Quantum bond vibrations in a C₁₆H₁₄⁺ skeleton with one four-membered ring and one six-membered ring

In a Su–Schrieffer–Heeger model without Coulomb terms, 15 π electrons in all, each of spin ½, move on 16 carbon atoms, bonded along 1–2–3–4–5–6–7–8–9–10–11–12–5, 6–9, 7–13–14–15–16. The one-electron matrix h has −t on each of the 17 bonds, and each t is the coordinate of its own untruncated oscillator, with the potential (t − 1)²/κ and the quantum ω. In units of an unstrained bond's hopping, κ = 0.8 and ω = 0.2. Enclose the ground energy E, counted from the free oscillators' zero-point energy.

Bounds are rounded outwards (lower ones down, upper ones up), and both terms of a bond's energy are rounded so as to lower it. The tables' gaps come from the printed numbers.

At t = 1, det(x + h) = x¹⁶ − 17x¹⁴ + 112x¹² − 370x¹⁰ + 654x⁸ − 604x⁶ + 260x⁴ − 40x² + 1. The occupied Hückel levels are −2.486, −1.850, −1.670, −1.450, −1.240, −0.831, −0.497, −0.175, the last singly, which before rounding give −20.224. A Lewis structure that doubles 1–2, 3–4, 5–12, 6–9, 7–8, 10–11, 13–14, at t = 1.8, gives E ≤ −7·2.8 = −19.6.

At any geometry the electrons' energy is at least −tr|X| − μ, with X = h − μ, and tr|X| ≤ tr(A + XA⁻¹X)/2 for every matrix A > 0. That is quadratic in the t's, so H lies above a set of softened harmonic oscillators. For μ = 0 and a diagonal A, each atom adds −A/2. A bond gains −ct², with c the mean of 1/A on its two atoms, and its ground energy is −c/(1 − κc) + (ω/2)(√(1 − κc) − 1).
A = 2.3, as in McClelland's bound, gives E ≥ −16·1.15 − 17(0.6667 + 0.0193) = −30.062. Better, take A = 1.7 on the two atoms with one bond, 2.2 on the ten atoms with two bonds and 2.6 on the four atoms with three bonds:
two bonds of type 1–2: c = 195/374, 1 − κc = 109/187, energy −0.8945 − 0.0237
six bonds of type 2–2: c = 5/11, 1 − κc = 7/11, energy −0.7143 − 0.0203
six bonds of type 2–3: c = 60/143, 1 − κc = 95/143, energy −0.6316 − 0.0185
three bonds of type 3–3: c = 5/13, 1 − κc = 9/13, energy −0.5556 − 0.0168
So E ≥ −(2·1.7 + 10·2.2 + 4·2.6)/2 − 2·0.9182 − 6·0.7346 − 6·0.6501 − 3·0.5724 = −29.7618.

From above, relaxing the bonds to t = 1 + κp, with p the bond order, moves the levels to −3.52, −2.74, −2.53, −2.17, −1.86, −1.35, −0.95, −0.40, at an elastic cost of 5.235. From the unrounded levels, that determinant gives E ≤ −25.385, and mixing in states with one phonon and one electron–hole pair gives E ≤ −25.506 (20 ms). The tables give upper minus lower bound relative to the upper bound's gain over Hückel, here 5.282. The choice A = |X|, with μ at the Fermi level, makes the inequality exact at one geometry, but here μ lies on the half-filled level, so |X| is singular. The first two rows are worked above, and the last bound is a separate certificate with a full matrix A.
A | E ≥ | gap
a number | −30.062 | 86%
by number of bonds | −29.7618 | 81%
optimized (20 ms) | −26.232 | 14%

The optimized A leaves frequencies of 0.23 to 0.84 times ω. Against the determinant it loses 0.847, 30% of that in the potential's minimum and 70% in zero-point energy, while the phonon admixture gains 0.121. Uncertified:
bonds | relaxed t | mean t in the lower bound
1–2 | 1.74 | 1.71
2–3, 4–5 | 1.30 | 1.32
3–4 | 1.69 | 1.65
5–6 | 1.52 | 1.48
5–12 | 1.44 | 1.44
6–7 | 1.23 | 1.25
6–9 | 1.37 | 1.36
7–8 | 1.49 | 1.47
7–13 | 1.43 | 1.41
8–9 | 1.32 | 1.32
9–10 | 1.53 | 1.50
10–11 | 1.49 | 1.49
11–12 | 1.55 | 1.54
13–14 | 1.60 | 1.59
14–15 | 1.36 | 1.35
15–16 | 1.70 | 1.69

one change | range of relaxed t | E ≥, optimized A | E ≤ | gap
ω = 0.03 | as above | −25.701 | −25.405 | 5.7%
ω = 0.3 | as above | −26.520 | −25.557 | 18%
ω = 0.5 | as above | −27.056 | −25.647 | 26%
ω = 1 | as above | −28.260 | −25.825 | 43%
κ = 0.1 | 1.03 to 1.09 | −21.047 | −20.882 | 25%
κ = 0.2 | 1.06 to 1.18 | −21.807 | −21.541 | 20%
κ = 0.3 | 1.09 to 1.27 | −22.554 | −22.200 | 18%
κ = 1.2 | 1.33 to 2.13 | −29.170 | −28.172 | 13%
κ = 1.5 | 1.40 to 2.43 | −31.385 | −30.185 | 12%